Casimir bounds for Fe₉Ni₆ as a tube of 5 stacked triangles

Sites 1, 2, 3, 7, 8, 9, 13, 14, 15 are Fe³⁺ (s = 5/2); sites 4, 5, 6, 10, 11, 12 are Ni²⁺ (s = 1). H = Σ J Sᵢ·Sⱼ over 27 bonds (model values, cm⁻¹):
J = 50 on 7–8, 7–9, 8–9
J = 20 on 1–4, 2–5, 3–6, 4–7, 5–8, 6–9, 7–10, 8–11, 9–12, 10–13, 11–14, 12–15
J = 10 on 1–2, 1–3, 2–3, 13–14, 13–15, 14–15
J = −4 on 4–5, 4–6, 5–6, 10–11, 10–12, 11–12
Bound E₀, the lowest of its 7.3×10⁹ energies, by splitting H into solvable pieces.

Bounds are rounded outwards (lower ones down, upper ones up). Gaps, the slack and its shares come from the printed numbers.

If H is a sum of pieces, E₀ is at least the sum of their lowest eigenvalues. S(A) sums the spins on the sites A, so S(A)² = Σ s(s+1) + 2Σ Sᵢ·Sⱼ. Two such spins of sizes a and b, coupled to c (written a ⊗ b → c), have S(A)·S(B) = [c(c+1) − a(a+1) − b(b+1)]/2. Images are under the 12 symmetries generated by (2 3)(5 6)(8 9)(11 12)(14 15), (1 2)(4 5)(7 8)(10 11)(13 14) and (1 13)(2 14)(3 15)(4 10)(5 11)(6 12).

Minimizing each bond, E₀ ≥ −6×10×(5/2)×(5/2 + 1) − 12×20×1×(5/2 + 1) − 6×4×1×1 − 3×50×(5/2)×(5/2 + 1) = −2701.5. That would need S₇·S(4,8,9,10) = −2×3.5 − 2×8.75 = −24.5, below its minimum −20.

A star is a site with some of its neighbours. A linear program shares the couplings among stars:
  20 S₇·S(4,8,9,10) ≥ −20×(5/2)×(7 + 1) = −400; likewise S₈·S(5,7,9,11) and S₉·S(6,7,8,12)
  5 S₁·S(2,3,4) ≥ −5×(5/2)×(6 + 1) = −87.5 [6 images]
  5 S₇·S(8,9) ≥ −5×(5/2)×(5 + 1) = −75; likewise S₈·S(7,9) and S₉·S(7,8)
  15 S₁·S₄ ≥ −15×1×(5/2 + 1) = −52.5; likewise S₂·S₅, S₃·S₆, S₁₀·S₁₃, S₁₁·S₁₄ and S₁₂·S₁₅
  −4 S₄·S₅ ≥ −4×1×1 = −4; likewise S₄·S₆, S₅·S₆, S₁₀·S₁₁, S₁₀·S₁₂ and S₁₁·S₁₂
Pairs in several pieces get their full J: 2×5 = 10 on 1–2; 15 + 5 = 20 on 1–4; 2×20 + 2×5 = 50 on 7–8 (and pairs equivalent by symmetry). So E₀ ≥ −3×400 − 6×87.5 − 3×75 − 6×52.5 − 6×4 = −2289. No weights do better: ⟨Sᵢ·Sⱼ⟩ = −7 on 1–2; −3.5 on 1–4; 1 on 4–5; −2.5 on 4–7; −7.5 on 7–8 (and images) obeys all such inequalities at this energy. But it makes S(7,8,9)² = 26.25 + 2×(−3×7.5) = −18.75, below its minimum 0.75.

Adding triangles:
  5 S(1,2,3)² ≥ 5×(1/2)×(3/2) = 3.75; likewise S(13,14,15)²
  20 S₄·S(1,7) ≥ −20×1×(5 + 1) = −120; likewise S₅·S(2,8), S₆·S(3,9), S₁₀·S(7,13), S₁₁·S(8,14) and S₁₂·S(9,15)
  25 S(7,8,9)² ≥ 25×(1/2)×(3/2) = 18.75
  −4 S₄·S₅ ≥ −4×1×1 = −4; likewise S₄·S₆, S₅·S₆, S₁₀·S₁₁, S₁₀·S₁₂ and S₁₁·S₁₂
Subtract the squares' s(s+1) terms, 105×8.75 = 918.75. So E₀ ≥ 2×3.75 − 6×120 + 18.75 − 6×4 − 918.75 = −1636.5. Bicliques such as S(1,5)·S(2,4) gain nothing.

S(A)², S(B)² and S(A)·S(B) commute, so mixed pieces are solvable too, bonded or not:
  −0.1 S(1,2,4)·S(7,8,9) + 1.6 S(7,8,9)² is least at 6 ⊗ 1/2 → 13/2: −0.1×3 + 1.6×0.75 = 0.9 [12 images]
  −S₄·S(2,3,5,8,9) + 0.1 S(2,3,5,8,9)² is least at 1 ⊗ 5 → 6: −5 + 0.1×30 = −2 [12 images]
  −0.8 S₄·S(2,3,5,6) + 0.2 S(2,3,5,6)² is least at 1 ⊗ 2 → 3: −0.8×2 + 0.2×6 = −0.4 [6 images]
  4.4 S₇·S(4,8,9,10) + S(4,8,9,10)² is least at 5/2 ⊗ 5 → 5/2: 4.4×(−15) + 30 = −36 [3 images]
  3.5 S₁·S(2,3,4) + 1.1 S(2,3,4)² is least at 5/2 ⊗ 3 → 1/2: 3.5×(−10) + 1.1×12 = −21.8 [6 images]
  15.3 S₄·S(1,7) − 0.2 S(1,7)² is least at 1 ⊗ 5 → 4: 15.3×(−6) − 0.2×30 = −97.8 [6 images]
  −0.8 S₄·S₅ ≥ −0.8×1×1 = −0.8; likewise S₄·S₆, S₅·S₆, S₁₀·S₁₁, S₁₀·S₁₂ and S₁₁·S₁₂
  0.1 S₄·S₇ ≥ −0.1×1×(5/2 + 1) = −0.35; likewise S₅·S₈, S₆·S₉, S₇·S₁₀, S₈·S₁₁ and S₉·S₁₂
  −2 S₄·S₁₀ ≥ −2×1×1 = −2; likewise S₅·S₁₁ and S₆·S₁₂
Pairs in several pieces get their full J: 2×3.5 + 2.2 + 0.4 + 2×0.2 = 10 on 1–2; 15.3 + 3.5 + 2×0.4 + 2×0.2 = 20 on 1–4; 2.2 + 0.4 + 0.2 − 0.8 − 2×1 = 0 on 1–5; 4×0.2 − 4×0.1 − 0.4 = 0 on 1–7; 2×0.2 − 4×0.1 = 0 on 1–8; 0.4 − 3×0.8 − 2×1 = −4 on 4–5; 15.3 + 4.4 + 2×0.2 + 0.1 − 2×0.1 = 20 on 4–7; 2 + 0.2 − 2×0.1 − 2×1 = 0 on 4–8; 2 − 2 = 0 on 4–10; 2×4.4 + 12×3.2 + 2 + 4×0.2 = 50 on 7–8 (and pairs equivalent by symmetry). Subtract the squares' s(s+1) terms, 81.6×8.75 + 16.2×2 = 746.4. So E₀ ≥ 12×0.9 − 12×2 − 6×0.4 − 3×36 − 6×21.8 − 6×97.8 − 6×0.8 − 6×0.35 − 3×2 − 746.4 = −1600.5.

Any state's mean energy bounds E₀ from above. A collinear state with 2, 4, 6, 8, 10, 12, 14 down frustrates 1–3, 4–5, 5–6, 7–9, 10–11, 11–12, 13–15 and gives −2×312.5 − 4×62.5 − 12×50 − 2×4 + 4×4 + 2×62.5 + 312.5 = −1029.5. In a coupled state Sᵢ acts as gᵢS(A) (projection theorem), with g = 1 at first. Joining A to B adds the energy K times the product S(A)·S(B), where K = Σ J gᵢgⱼ over the bonds between them:
  Align S(1,7,13) to 15/2: g = 1/3.
  Align S(2,8,14) to 15/2: g = 1/3.
  Align S(3,9,15) to 15/2: g = 1/3.
  Align S(5,11) to 2: g = 1/2.
  Align S(6,12) to 2: g = 1/2.
  S(1,7,13) with S₁₀, 15/2 ⊗ 1 → 13/2: product (48.75 − 63.75 − 2)/2 = −8.5, K = 2×20×(1/3) = 40/3, energy −340/3; g scales by (63.75 − 8.5)/48.75 = 17/15 and −2/15.
  S(3,9,15) with S(6,12), 15/2 ⊗ 2 → 11/2: product (35.75 − 63.75 − 6)/2 = −17, K = 4×20×(1/3)×(1/2) = 40/3, energy −680/3; g scales by (63.75 − 17)/35.75 = 17/13 and −4/13.
  S(1,7,10,13) with S₄, 13/2 ⊗ 1 → 11/2: product (35.75 − 48.75 − 2)/2 = −7.5, K = 2×20×(17/45) = 136/9, energy −340/3; g scales by (48.75 − 7.5)/35.75 = 15/13 and −2/13.
  S(1,4,7,10,13) with S(3,6,9,12,15), 11/2 ⊗ 11/2 → 5: product (30 − 35.75 − 35.75)/2 = −20.75, K = 2×10×(17/39)×(17/39) − 2×4×(−2/13)×(−2/13) + 50×(17/39)×(17/39) = 118/9, energy −4897/18; g scales by 1/2 and 1/2.
  S(1,3,4,6,7,9,10,12,13,15) with S(2,8,14), 5 ⊗ 15/2 → 5/2: product (8.75 − 30 − 63.75)/2 = −42.5, K = 4×10×(17/78)×(1/3) + 2×50×(17/78)×(1/3) = 1190/117, energy −50575/117; g scales by (30 − 42.5)/8.75 = −10/7 and 17/7.
  S(1,2,3,4,6…10,12,13,14,15) with S(5,11), 5/2 ⊗ 2 → 1/2: product (0.75 − 8.75 − 6)/2 = −7, K = 4×20×(1/2)×(17/21) − 4×4×(10/91)×(1/2) = 8600/273, energy −8600/39.
So E₀ ≤ −2×340/3 − 680/3 − 4897/18 − 50575/117 − 8600/39 = −8269/6, with S = 1/2.

method | certified E₀ | relative gap to −1488.0
27 bonds | ≥ −2701.5 | 82%
+ 123 stars | ≥ −2289.0 | 54%
+ 5 triangles | ≥ −1636.5 | 10%
+ 12 bicliques | ≥ −1636.5 | 10%
60 pieces as above | ≥ −1600.5 | 7.6%
best mixed pieces found on pairs, ≤ 6 connected sites, stars or bicliques (0.3 s) | ≥ −1588.0 | 6.7%
SDP, ⟨O†O⟩ ≥ 0 for O linear in the spins (15 moments, <0.1 s) | ≥ −1898.8 | 28%
SDP, O quadratic (547 moments, 1 s) | ≥ −1516.8 | 1.9%
collinear | ≤ −1029.5 | 31%
coupled | ≤ −1378.1 | 7.4%
matrix-product state (80 multiplets kept, S = 1/2, 4 s) | ≤ −1488.0 | 0

Uncertified ⟨Sᵢ·Sⱼ⟩, averaged over images, in the matrix-product state (coupled state in brackets): −3.83 (−3.37) on 1–2, −3.09 (−2.83) on 1–4, −0.44 (−0.42) on 4–5, −2.53 (−2.83) on 4–7, −3.96 (−3.37) on 7–8. The last split's slack, −1488 + 1600.5 = 112.5, divides among its pieces by how far their means in that state (from unrounded correlations) exceed their minima:
piece | mean | minimum | share with images
15.3 S₄·S(1,7) − 0.2 S(1,7)² | −91.45 | −97.8 | 34%
−0.1 S(1,2,4)·S(7,8,9) + 1.6 S(7,8,9)² | 4.0 | 0.9 | 33%
3.5 S₁·S(2,3,4) + 1.1 S(2,3,4)² | −19.4 | −21.8 | 13%
4.4 S₇·S(4,8,9,10) + S(4,8,9,10)² | −33.2 | −36 | 7%
−0.8 S₄·S₅ | 0.35 | −0.8 | 6%
−S₄·S(2,3,5,8,9) + 0.1 S(2,3,5,8,9)² | −1.64 | −2 | 4%
−0.8 S₄·S(2,3,5,6) + 0.2 S(2,3,5,6)² | −0.13 | −0.4 | 1%
−2 S₄·S₁₀ | −1.64 | −2 | 1%
0.1 S₄·S₇ | −0.25 | −0.35 | 1%